A sum of squares for the Ising model in a tilted field on an open chain of five sites

Each site has a spin ½ with Pauli matrices X, Y, Z, and a string is a product of these. Enclose the lowest eigenvalue E₀ of
  (a) H = −Z₁Z₂ − Z₂Z₃ − Z₃Z₄ − Z₄Z₅ − 5X₁ − 5X₂ − 2X₃ − 5X₄ − 5X₅ − 2Z₁ − 2Z₂ − 2Z₃ − 2Z₄ − 2Z₅
  (b) H = −2Z₁Z₂ − 2Z₂Z₃ − 2Z₃Z₄ − 2Z₄Z₅ − X₁ − X₂ − X₃ − X₄ − X₅ − Z₁ − Z₂ − Z₃ − Z₄ − Z₅

Bounds are rounded outwards (lower ones down, upper ones up). Unless stated otherwise, percentages come from the rounded numbers as printed.

(a) Giving each term its own lowest eigenvalue, E₀ ≥ −36. The aim is to write the energy as a constant plus squares A†A, whose means cannot be negative. H is unchanged by the site permutation (1 5)(2 4). Average the ground state over the group that this generates, and write ≃ between operators that then have equal means. Then H ≃ −2Z₁Z₂ − 2Z₂Z₃ − 10X₁ − 10X₂ − 2X₃ − 4Z₁ − 4Z₂ − 2Z₃. In A†A, two strings with real coefficients leave a cross term only if they commute, and a relative factor i reverses that. Take
  A₁ = 6 − Z₁Z₂ − 5X₁ − 2Z₁
    A₁² = 66 − 12Z₁Z₂ − 60X₁ − 24Z₁ + 4Z₂
  A₂ = 5 − 3X₃ − 4Z₃
    A₂² = 50 − 30X₃ − 40Z₃
  A₃ = 2 + Z₃ − 6Z₄ + 5iY₄
    A₃†A₃ = 66 + 4Z₃ − 24Z₄ − 12Z₃Z₄ − 60X₄ ≃ 66 + 4Z₃ − 24Z₂ − 12Z₂Z₃ − 60X₂
Let W = 5A₁² + 2A₂² + 5A₃†A₃, and compare it with the energy term by term:
operator | coefficient in W | in 30H
Z₁Z₂ | 5·(−12) = −60 | −60
Z₂Z₃ | 5·(−12) = −60 | −60
X₁ | 5·(−60) = −300 | −300
X₂ | 5·(−60) = −300 | −300
X₃ | 2·(−30) = −60 | −60
Z₁ | 5·(−24) = −120 | −120
Z₂ | 5·4 + 5·(−24) = −100 | −120
Z₃ | 2·(−40) + 5·4 = −60 | −60
1 | 5·66 + 2·50 + 5·66 = 760 | 0
So 30H ≃ W − 760 − 20Z₂. As ⟨W⟩ ≥ 0 and no string's mean exceeds 1 in size, E₀ ≥ (−760 − 20)/30 = −26.

For an upper bound, take these blocks side by side (unnormalized, with Z = 1 on ↑):
  5|↑↑⟩ + 3|↑↓⟩ + 3|↓↑⟩ + 2|↓↓⟩ on sites 1 and 2, with ⟨X₁⟩ = ⟨X₂⟩ = 42/47, ⟨Z₁⟩ = ⟨Z₂⟩ = 21/47, ⟨Z₁Z₂⟩ = 11/47
  3|↑⟩ + |↓⟩ on site 3, with ⟨X₃⟩ = 3/5, ⟨Z₃⟩ = 4/5
  5|↑↑⟩ + 3|↑↓⟩ + 3|↓↑⟩ + 2|↓↓⟩ on sites 4 and 5, with ⟨X₄⟩ = ⟨X₅⟩ = 42/47, ⟨Z₄⟩ = ⟨Z₅⟩ = 21/47, ⟨Z₄Z₅⟩ = 11/47
A term's mean is the product of its parts' means in the blocks. This gives ⟨H⟩ = −11/47 − (21/47)·(4/5) − (4/5)·(21/47) − 11/47 − 5·(42/47) − 5·(42/47) − 2·(3/5) − 5·(42/47) − 5·(42/47) − 2·(21/47) − 2·(21/47) − 2·(4/5) − 2·(21/47) − 2·(21/47) = −5976/235 ≤ −25.4297.

Hence −26 ≤ E₀ ≤ −25.4297, a gap of 2.2% of the trial energy's depth below the spectrum's mean (at 0). Numerically (uncertified) E₀ ≈ −25.5414, so the lower bound has 80% of the slack. Of the unrounded lower bound's slack in the ground state, in shares rounded to add up, the squares in turn hold 14%, 3%, 16%, and the leftover terms 67%.

(b) Term by term, E₀ ≥ −18. Average as before. Then H ≃ −4Z₁Z₂ − 4Z₂Z₃ − 2X₁ − 2X₂ − X₃ − 2Z₁ − 2Z₂ − Z₃. Take
  A₁ = 6 − 2Z₁Z₂ − X₂ − 4Z₁ + 2iY₁
    A₁†A₁ = 61 − 24Z₁Z₂ − 12X₂ − 48Z₁ + 16Z₂ − 8X₁Z₂ + 8Z₁X₂ − 16X₁
  A₂ = 4 − 2Z₄Z₅ − X₅ − 2Z₄ + iY₃ + iY₄ − iY₃Z₄
    A₂†A₂ = 28 − 16Z₄Z₅ − 8X₅ − 18Z₄ + 8Z₅ − 4X₄Z₅ + 4Z₄X₅ − 4X₄ + 2Y₃Y₄ ≃ 28 − 16Z₁Z₂ − 8X₁ − 18Z₂ + 8Z₁ − 4Z₁X₂ + 4X₁Z₂ − 4X₂ + 2Y₂Y₃
  A₃ = 4 − 3Z₃Z₄ − X₃ − Z₃ + iZ₃Y₄
    A₃†A₃ = 28 − 24Z₃Z₄ − 8X₃ − 8Z₃ + 6Z₄ − 6X₄ − 2Y₃Y₄ ≃ 28 − 24Z₂Z₃ − 8X₃ − 8Z₃ + 6Z₂ − 6X₂ − 2Y₂Y₃
Let W = A₁†A₁ + 2A₂†A₂ + 2A₃†A₃:
operator | in W | in 16H
Z₁Z₂ | −24 + 2·(−16) = −56 | −64
Z₂Z₃ | 2·(−24) = −48 | −64
X₁ | −16 + 2·(−8) = −32 | −32
X₂ | −12 + 2·(−4) + 2·(−6) = −32 | −32
X₃ | 2·(−8) = −16 | −16
Z₁ | −48 + 2·8 = −32 | −32
Z₂ | 16 + 2·(−18) + 2·6 = −8 | −32
Z₃ | 2·(−8) = −16 | −16
X₁Z₂ | −8 + 2·4 = 0 | 0
Z₁X₂ | 8 + 2·(−4) = 0 | 0
Y₂Y₃ | 2·2 + 2·(−2) = 0 | 0
1 | 61 + 2·28 + 2·28 = 173 | 0
So 16H ≃ W − 173 − 8Z₁Z₂ − 16Z₂Z₃ − 24Z₂. Thus E₀ ≥ (−173 − 8 − 16 − 24)/16 = −221/16 = −13.8125.

For an upper bound, take these blocks side by side:
  7|↑↑↑⟩ + |↑↑↓⟩ + |↑↓↑⟩ + |↓↑↑⟩ on sites 1, 2 and 3, with ⟨X₁⟩ = ⟨X₂⟩ = ⟨X₃⟩ = 7/26, ⟨Z₁⟩ = ⟨Z₂⟩ = ⟨Z₃⟩ = 25/26, ⟨Z₁Z₂⟩ = ⟨Z₂Z₃⟩ = 12/13
  7|↑↑⟩ + |↑↓⟩ + |↓↑⟩ on sites 4 and 5, with ⟨X₄⟩ = ⟨X₅⟩ = 14/51, ⟨Z₄⟩ = ⟨Z₅⟩ = 49/51, ⟨Z₄Z₅⟩ = 47/51
This gives ⟨H⟩ = −2·(12/13) − 2·(12/13) − 2·(25/26)·(49/51) − 2·(47/51) − 7/26 − 7/26 − 7/26 − 14/51 − 14/51 − 25/26 − 25/26 − 25/26 − 49/51 − 49/51 = −8981/663 ≤ −13.5460.

Hence −13.8125 ≤ E₀ ≤ −13.5460, a gap of 2.0% of the trial energy's depth below the spectrum's mean (at 0). Numerically E₀ ≈ −13.6325, so the lower bound has 68% of the slack. The squares hold 12%, 12%, 14%, and the leftover terms 62%.